A particle in a wavy disc with the harmonics 1, 4 and 5

A hard wall follows (0.6ρ cos t, ρ sin t), with ρ = 1 + 0.3 cos t + 0.05 cos 4t + 0.05 cos 5t. Bound the lowest eigenvalue λ of the continuum −∇² inside.

Bounds, including those on the sums u and v, are rounded outwards (lower ones down, upper ones up). Percentages come from the printed bounds.

The area is 0.6285π, so Faber–Krahn gives λ ≥ 9.201. In polar coordinates, these two sums solve −∇²ψ = k²ψ exactly, for k = 3.19 and 3.31:

u = J₀(3.19r) + 0.83 J₁(3.19r) cos θ − 0.54 J₂(3.19r) cos 2θ − 0.08 J₃(3.19r) cos 3θ + 0.56 J₄(3.19r) cos 4θ + 0.83 J₅(3.19r) cos 5θ
v = J₀(3.31r) + 0.89 J₁(3.31r) cos θ − 0.52 J₂(3.31r) cos 2θ − 0.12 J₃(3.31r) cos 3θ + 0.57 J₄(3.31r) cos 4θ + 0.62 J₅(3.31r) cos 5θ

Along the part of the wall that symmetry doesn't repeat, with each term rounded to three decimals and left out if that gives zero:

t | r, θ | u on the wall | v on the wall
0° | 0.840, 0.0° | −0.133 + 0.372 − 0.253 − 0.020 + 0.052 + 0.022 = 0.040 | −0.177 + 0.370 − 0.248 − 0.032 + 0.059 + 0.019 = −0.009
15° | 0.843, 24.1° | −0.137 + 0.337 − 0.169 − 0.006 − 0.006 − 0.011 = 0.008 | −0.181 + 0.336 − 0.166 − 0.010 − 0.007 − 0.010 = −0.038
30° | 0.859, 43.9° | −0.160 + 0.257 − 0.010 + 0.014 − 0.056 − 0.019 = 0.026 | −0.203 + 0.253 − 0.010 + 0.022 − 0.064 − 0.016 = −0.018
45° | 0.929, 59.0° | −0.248 + 0.150 + 0.123 + 0.024 − 0.040 + 0.014 = 0.023 | −0.285 + 0.142 + 0.119 + 0.039 − 0.045 + 0.013 = −0.017
60° | 1.054, 70.9° | −0.357 + 0.053 + 0.201 + 0.025 + 0.024 + 0.057 = 0.003 | −0.379 + 0.041 + 0.188 + 0.039 + 0.027 + 0.049 = −0.035
75° | 1.126, 80.9° | −0.391 + 0.013 + 0.229 + 0.015 + 0.098 + 0.053 = 0.017 | −0.401 + 0.006 + 0.209 + 0.023 + 0.110 + 0.045 = −0.008
90° | 1.050, 90.0° | −0.355 + 0.256 + 0.102 = 0.003 | −0.377 + 0.240 + 0.114 = −0.023
105° | 0.880, 99.1° | −0.187 − 0.054 + 0.245 − 0.010 + 0.048 − 0.019 = 0.023 | −0.229 − 0.052 + 0.239 − 0.016 + 0.055 − 0.017 = −0.020
120° | 0.733, 109.1° | 0.035 − 0.145 + 0.179 − 0.013 + 0.008 − 0.012 = 0.052 | −0.011 − 0.150 + 0.178 − 0.021 + 0.009 − 0.011 = −0.006
135° | 0.638, 121.0° | 0.204 − 0.245 + 0.092 − 0.011 − 0.011 − 0.003 = 0.026 | 0.161 − 0.260 + 0.092 − 0.018 − 0.013 − 0.002 = −0.040
150° | 0.547, 136.1° | 0.372 − 0.347 − 0.006 − 0.005 − 0.012 + 0.002 = 0.004 | 0.334 − 0.373 − 0.006 − 0.008 − 0.013 + 0.002 = −0.064
165° | 0.458, 155.9° | 0.533 − 0.419 − 0.080 + 0.001 − 0.001 + 0.001 = 0.035 | 0.502 − 0.455 − 0.082 + 0.002 − 0.001 + 0.001 = −0.033
180° | 0.420, 180.0° | 0.599 − 0.440 − 0.104 + 0.004 + 0.004 − 0.001 = 0.062 | 0.572 − 0.481 − 0.107 + 0.006 + 0.005 − 0.001 = −0.006

A fine grid with a bound on the second derivative proves u ≥ 0.0018 and v ≤ −0.0045 on the whole wall. As v(0) = 1, a nodal domain of v lies inside, so λ ≤ 3.31² = 10.9561. If u were negative somewhere inside, that nodal domain would have the level 3.19², and so by Faber–Krahn an area of at least 0.5683π. For r ≤ 0.25, |Jₘ(x)| ≤ (x/2)ᵐ/m! gives u ≥ J₀(0.7975) − 0.376 > 0. The remaining area 0.566π is too small. So u is positive, and by Barta λ ≥ 3.19² = 10.1761. Linear programs for the coefficients, which must leave a margin for the gaps in the grid, give:

highest order | lower | upper | gap/upper | time
0 | 4.56 | none found | – | 0.2 s
1 | 5.2 | 13.3 | 61% | 0.4 s
2 | 9.3 | 11.4 | 18% | 0.4 s
4 | 10.11 | 10.90 | 7.2% | 0.6 s
7 | 10.35 | 10.80 | 4.2% | 0.8 s
11 | 10.516 | 10.598 | 0.77% | 1.2 s
17 | 10.536 | 10.578 | 0.40% | 1.6 s

The best lower bound, 10.536, beats Faber–Krahn by 15%.